The saturation field of the spin-3/2 XXZ chain with biquadratic exchange

Each site n ∈ ℤ has a spin Sₙ of length 3/2 (ħ = 1), and

H = H₀ − h Sᶻ_total, with H₀ = Σₙ [SˣₙSˣₙ₊₁ + SʸₙSʸₙ₊₁ + 0.5 SᶻₙSᶻₙ₊₁ − 0.2 (Sₙ·Sₙ₊₁)²].

Bracket h_sat, the least h at which the polarized state is a ground state.

Bounds and percentage ranges are rounded outwards (lower ends down, upper ends up). Excesses come from the printed numbers.

The polarized state has ⟨H₀⟩ = 0.5 × 9/4 − 0.2 × 81/16 = 0.1125 per site. A magnon (one spin lowered by a step) of momentum k costs h + T(k), with T(k) = −0.6 + 2.1 cos k.

With u = cos k, h + T = h + 2.1u − 0.6. This is h + 1.5 at k = 0 and h − 2.7 at k = π. Over all k, the largest root in h occurs at k = π. Below it a magnon lowers the energy, so h_sat ≥ h₁ = 2.7, where h + T = 2.1(u + 1).

N magnons that change H₀ by E prove h_sat ≥ −E/N. A site named twice is lowered twice. On Bloch sums of the magnon pairs S₁S₁, S₁S₂, S₁S₃ and S₁S₄ with momentum 0, H₀ changes by [[−3.6, 2.2√3, 0, 0], [2.2√3, −1.8, 2.1, 0], [0, 2.1, −1.2, 2.1], [0, 0, 2.1, −1.2]], with lowest level at most −6.9779, so h_sat ≥ 3.4889, above h₁. Each row below limits the span from the first magnon to the last, in sites, which cramps the larger N.

N | greatest span | states | momentum | mean span | h_sat ≥ | above h₁?
2 | 48 | 49 | 0 | 0.6 | 3.4940 | yes
3 | 24 | 325 | π | 1.4 | 3.6099 | yes
4 | 12 | 454 | 0 | 3.4 | 3.5648 | yes
5 | 8 | 478 | π | 4.3 | 3.6085 | yes
6 | 6 | 392 | 0 | 4.5 | 3.5601 | yes

The three magnons favour S₁S₁S₁ (21%), S₁S₁S₂ (19%) and S₁S₂S₂ (19%), with the rest spread over other configurations. A matrix-product state of bond dimension 16 has ⟨H₀⟩ ≤ −2.75169 and ⟨Sᶻ⟩ ≥ 0.72510 per site, which gives h_sat ≥ (0.1125 + 2.75169)/(1.5 − 0.72510) ≥ 3.6962.

From above, H is the sum of the translates of

K = Sˣ₁Sˣ₂ + Sʸ₁Sʸ₂ + (1/2) Sᶻ₁Sᶻ₂ − (1/5) (S₁·S₂)² − h[(1/2) (Sᶻ₁ + Sᶻ₂)],

whose polarized state lies below all its states with 1, 2, 3 and 4 magnons beyond h ≈ 2.700, 4.2111, 4.062 and 2.106 respectively (no larger number needs more than the highest of these), so h_sat ≤ 4.212. Longer runs of sites, and added terms that cancel between translates, give these upper bounds:

cluster | equal shares | best terms added | excess over 3.6962 | time
S₁S₂ | 4.212 | 4.212 | 14% | 0.06 s
S₁S₂S₃ | 4.516 | 3.982 | 7.7% | 0.06 s
S₁…S₄ | 4.409 | 3.832 | 3.7% | 0.2 s

So 3.6962 ≤ h_sat ≤ 3.832, which exceeds h₁ by 36.8 to 42.0%. The lower bound comes from the matrix-product state, and the upper from the row S₁…S₄, by separate certificates that are not printed.

With coupling g on (Sₙ·Sₙ₊₁)², and 2, 3 and 4 magnons kept within spans of only 32, 16 and 10 sites, which can understate or hide their binding:

g | h₁ | reached at | from 2 to 4 magnons | best upper bound on S₁…S₄
−0.1 | 3.6 | k = π | 3.6901 (N = 3) | 3.7980
−0.3 | 1.8 | k = π | 3.8284 (N = 3) | 4.0197
−0.4 | 0.9 | k = π | 4.1330 (N = 3) | 4.2793